A four-state model of the Ca–Se spin correlation in CaSe, bounded by hand

CaSe has a bond of 2.45 Å, with z pointing from Ca to Se. Take the Coulomb Hamiltonian Ĥ of 8 electrons (46 more are frozen) in 8 orbitals: 12σ² 13σ² 6π⁴ of Hartree–Fock (RHF) in cc-pVTZ, and the 4 virtual combinations closest to the ANO-RCC-MB space. A is the Ca–Se spin correlation, the scalar product of the valence spins on the two atoms. Atomic orbitals are the valence ANO-RCC-MB functions, projected on the active orbitals and Löwdin-orthogonalized.

Keep only the RHF determinant Φ and the normalized parts 13σ 6π → 14σ 7π of ĤΦ, 6π → 7π of AΦ and 13σ² → 14σ² of ĤΦ. In that order, rounding defines a finite model. With rows separated by semicolons, the energy above Φ's, in 0.01 Eh, is
H = [0, 5, 0, 3; 5, 48, −8, 4; 0, −8, 20, 0; 3, 4, 0, 42],
and A = −0.5561 + 0.01B, with
B = [0, 2, 34, 12; 2, −62, 19, −2; 34, 19, −42, 0; 12, −2, 0, 3].
Enclose ⟨B⟩ in the lowest eigenvector ψ of H, whose eigenvalue is E₀. Bounds are rounded outwards.

The bounds on s² and 2sΔ, and the second proof's energy U, are rounded up before they are used. Widths and the percentage come from the printed numbers.

Without its first row and column, H has Gershgorin discs that start at 48 − 8 − 4 = 36, 20 − 8 = 12 and 42 − 4 = 38. By interlacing, its second eigenvalue is at least β = 12. The discs of B give −95 ≤ B ≤ 48. A trial vector with mean energy U and variance σ² is within an angle of ψ whose sine s obeys s² ≤ σ²/(σ² + (β − U)²). If B has mean b and variance Δ² in it, splitting ψ along and across it gives b − 2sΔ − s²(b + 95) ≤ ⟨B⟩ ≤ b + 2sΔ + s²(48 − b).

Φ itself has U = b = 0, σ² = 5² + 3² = 34 and Δ² = 2² + 34² + 12² = 1304. So s² ≤ 34/(34 + 12²) ≈ 0.192, 2sΔ ≤ 31.7, and ⟨B⟩ lies in [−50, 41].

First-order perturbation theory gives (1, −5/48, 0/20, −3/42), and 20 times that rounds to v = (20, −2, 0, −1). Then v·v = 405, Hv = (−13, 0, 16, 10) and Bv = (−16, 166, 642, 241), so U = −270/405 ≈ −0.666667, σ² = 525/405 − U² ≈ 0.85185, b = −893/405 ≈ −2.205 and Δ² = 498057/405 − b² ≈ 1225. So s² ≤ 0.85185/(0.85185 + 12.667²) ≈ 0.00529, 2sΔ ≤ 5.10, and ⟨B⟩ lies in [−8, 4].

Correcting each entry but the first by its residual over H_ii − U gives (20, −2 + 1.3/48.7, −16/20.7, −1 − 9.3/42.7), and 5 times that rounds to v = (100, −10, −4, −6). Then v·v = 10152, Hv = (−68, 28, 0, 8) and Bv = (−228, 756, 3378, 1202), so U = −7128/10152 ≈ −0.7021277, σ² = 5472/10152 − U² ≈ 0.046024, b = −51084/10152 ≈ −5.032 and Δ² = 13479208/10152 − b² ≈ 1302. So s² ≤ 0.046024/(0.046024 + 12.702²) ≈ 0.000286, 2sΔ ≤ 1.23, and ⟨B⟩ lies in [−6.3, −3.7].

A second proof needs no gap. If H + λB − L is positive, its mean in ψ gives λ⟨B⟩ ≥ L − E₀ ≥ L − U, with U = −0.70212 from the last v. Each L is just under the lowest eigenvalue of H + λB, found numerically, at the best of 12 round λ of each sign. For λ = 0.005 and L = −0.73028 that matrix is [0.73028, 5.01, 0.17, 3.06; 5.01, 48.42028, −7.905, 3.99; 0.17, −7.905, 20.52028, 0; 3.06, 3.99, 0, 42.74528]. Eliminating from the last row up, exactly but shown rounded, leaves [0.511224, 4.724368, 0.17; 4.724368, 48.047839, −7.905; 0.17, −7.905, 20.52028], then [0.509816, 4.789857; 4.789857, 45.002606], and finally 0.509816 − 4.789857²/45.002606 ≈ 7×10⁻⁶. All pivots are positive, so ⟨B⟩ ≥ (−0.73028 + 0.70212)/0.005 = −5.632.

For λ = −0.005 and L = −0.67902 that matrix is [0.67902, 4.99, −0.17, 2.94; 4.99, 48.98902, −8.095, 4.01; −0.17, −8.095, 20.88902, 0; 2.94, 4.01, 0, 42.66402]. Eliminating from the last row up, exactly but shown rounded, leaves [0.476423, 4.713669, −0.17; 4.713669, 48.612119, −8.095; −0.17, −8.095, 20.88902], then [0.47504, 4.64779; 4.64779, 45.475111], and finally 0.47504 − 4.64779²/45.475111 ≈ 1×10⁻⁵. All pivots are positive, so ⟨B⟩ ≤ (−0.67902 + 0.70212)/(−0.005) = −4.62.

The second proof's interval is 2.6 times narrower than the first proof's best. Together they put ⟨B⟩ in [−5.632, −4.62], and this model's ⟨A⟩ in [−0.61242, −0.6023]. Diagonalization (uncertified) gives E₀ = −0.70303, a second eigenvalue of 17.9 against β = 12, and ⟨B⟩ = −5.124, of whose size the width is 20%. With all ¹A₁ states of these orbitals, ⟨A⟩ would be −0.746; the bounds cover neither the truncation nor the rounding.